Quantum Max Cut on a triangle-free graph with 10 vertices and 12 edges

On 10 qubits, hᵢⱼ = (1 − SWAPᵢⱼ)/2 projects on a singlet. Bound the top eigenvalue λ of Σ hᵢⱼ over the 12 edges 1–2, 2–3, 2–6, 3–4, 4–5, 5–6, 5–9, 6–7, 7–8, 7–10, 8–9, 9–10.

Bounds are rounded outwards (lower ones down, upper ones up). Percentages come from the printed bounds, and the share of λ that the matching achieves is rounded down.

Any state's score bounds λ from below. A maximum cut, {1,3,5,6,8,10} | {2,4,7,9}, misses 5–6, and scores 11/2 as a product state. Singlets on the matching 1–2, 3–4, 5–6, 7–10, 8–9 leave 1/4 on the other edges, and score 5 + 7/4 = 6.75.

From above, a star of d edges has Σh ≤ (d+1)/2, so the positive parts of 2⟨h⟩ − 1 form a fractional matching. Its dual, yᵢ + yⱼ ≥ 1 with y = 1 on {7,9} and 1/2 on {1…6} (0 elsewhere), gives λ ≤ (12 + 5)/2 = 8.5.

Squares of Hermitian operators are nonnegative, and expand by h² = h and {hᵢⱼ, hᵢₖ} = (hᵢⱼ + hᵢₖ − hⱼₖ)/2.
  (7 − 4h₁,₂ − 3(h₂,₃ + h₂,₆))² = 49 − 28h₁,₂ − 22.5(h₂,₃ + h₂,₆) − 6(h₁,₃ + h₁,₆) − 4.5h₃,₆, weight 24
  (7 − 3h₂,₃ − 5h₃,₄)² = 49 − 25.5h₂,₃ − 37.5h₃,₄ − 7.5h₂,₄, weight 5
  (4 − 3h₃,₄ − 2h₄,₅)² = 16 − 12h₃,₄ − 9h₄,₅ − 3h₃,₅, weight 40
  (7 − 3h₄,₅ − 5h₅,₆ − 2h₅,₉)² = 49 − 22.5h₄,₅ − 32.5h₅,₆ − 16h₅,₉ − 7.5h₄,₆ − 3h₄,₉ − 5h₆,₉, weight 14
  (3 − (h₂,₆ + h₆,₇) − 2h₅,₆)² = 9 − 3.5(h₂,₆ + h₆,₇) − 6h₅,₆ − (h₂,₅ + h₅,₇) − 0.5h₂,₇, weight 37
  (7 − 3h₆,₇ − 4(h₇,₈ + h₇,₁₀))² = 49 − 21h₆,₇ − 26(h₇,₈ + h₇,₁₀) − 6(h₆,₈ + h₆,₁₀) − 8h₈,₁₀, weight 26
  (9 − 3h₅,₉ − 5(h₈,₉ + h₉,₁₀))² = 81 − 30h₅,₉ − 45(h₈,₉ + h₉,₁₀) − 7.5(h₅,₈ + h₅,₁₀) − 12.5h₈,₁₀, weight 15
The weighted sum is ≥ 0, with constant 24×49 + 5×49 + 40×16 + 14×49 + 37×9 + 26×49 + 15×81 = 5569. Dropping non-edges, each coefficient of −h should reach 675:
  1–2: 24×28 = 672, short by 3
  2–3: 24×22.5 + 5×25.5 = 667.5, short by 7.5
  2–6: 24×22.5 + 37×3.5 = 669.5, short by 5.5
  3–4: 5×37.5 + 40×12 = 667.5, short by 7.5
  4–5: 40×9 + 14×22.5 = 675
  5–6: 14×32.5 + 37×6 = 677
  5–9: 14×16 + 15×30 = 674, short by 1
  6–7: 37×3.5 + 26×21 = 675.5
  7–8, 7–10: 26×26 = 676
  8–9, 9–10: 15×45 = 675
Since h ≤ 1, λ ≤ (5569 + 24.5)/675 < 8.2867.

Diagonalization certifies 7.58991 ≤ λ ≤ 7.58992. Measured from the lower end, the stars are 12% off and these squares 9.2%. At level k of a hierarchy, a semidefinite program finds the best sum of squares of degree-k polynomials in Paulis or swaps:
  Pauli level 1 (37 moments): λ ≤ 10.7266, 41% off
  swap level 1 (471 moments, 0.1 s): λ ≤ 7.7163, 1.7% off
  Pauli level 2 (471 moments, 0.2 s): λ ≤ 7.6132, 0.31% off
  swap level 1 plus products of two edges (1026 moments, 0.8 s): λ ≤ 7.58992, <0.001% off

Uncertified ⟨h⟩ at swap level 1 (in brackets, the top eigenstate), for one edge of each symmetry class: 0.81 (0.93) on 1–2, 0.49 (0.39) on 2–3, 0.54 (0.41) on 2–6, 0.81 (0.93) on 3–4, 0.58 (0.41) on 4–5, 0.72 (0.90) on 5–6, 0.49 (0.34) on 5–9, 0.50 (0.34) on 6–7, 0.69 (0.73) on 7–8, 0.69 (0.73) on 8–9. The relaxation puts 4.032 on the 10 pairs within {2…6}, where a total spin ≥ 1/2 allows (5 − 1)(5 + 3)/8 = 4. That constraint alone gives 7.7139, closing 2% of the gap. Summed before rounding, the relaxation puts 3.146 on 2–3, 2–6, 3–4, 4–5, 5–6, whose top eigenvalue is ≈ 3.118. That constraint alone gives 7.7140, closing 2% of the gap.

Total spin 5 scores 0. For each lower total spin S, the top eigenvalue, and its bound from swap level 1 with ⟨hS²⟩ = S(S+1)⟨h⟩ imposed:
  S = 4, irrep [9,1], dimension 10 − 1 = 9: 2.5; bound 2.573
  S = 3, irrep [8,2], dimension 45 − 10 = 35: 4.654; bound 4.909
  S = 2, irrep [7,3], dimension 120 − 45 = 75: 6.384; bound 6.615
  S = 1, irrep [6,4], dimension 210 − 120 = 90: 7.4064; bound 7.5894
  S = 0, irrep [5,5], dimension 252 − 210 = 42: 7.590; bound 7.666
Only S = 0 has a bound reaching λ.

By the printed squares alone, the matching achieves 6.75/8.2867 ≥ 81.4% of λ.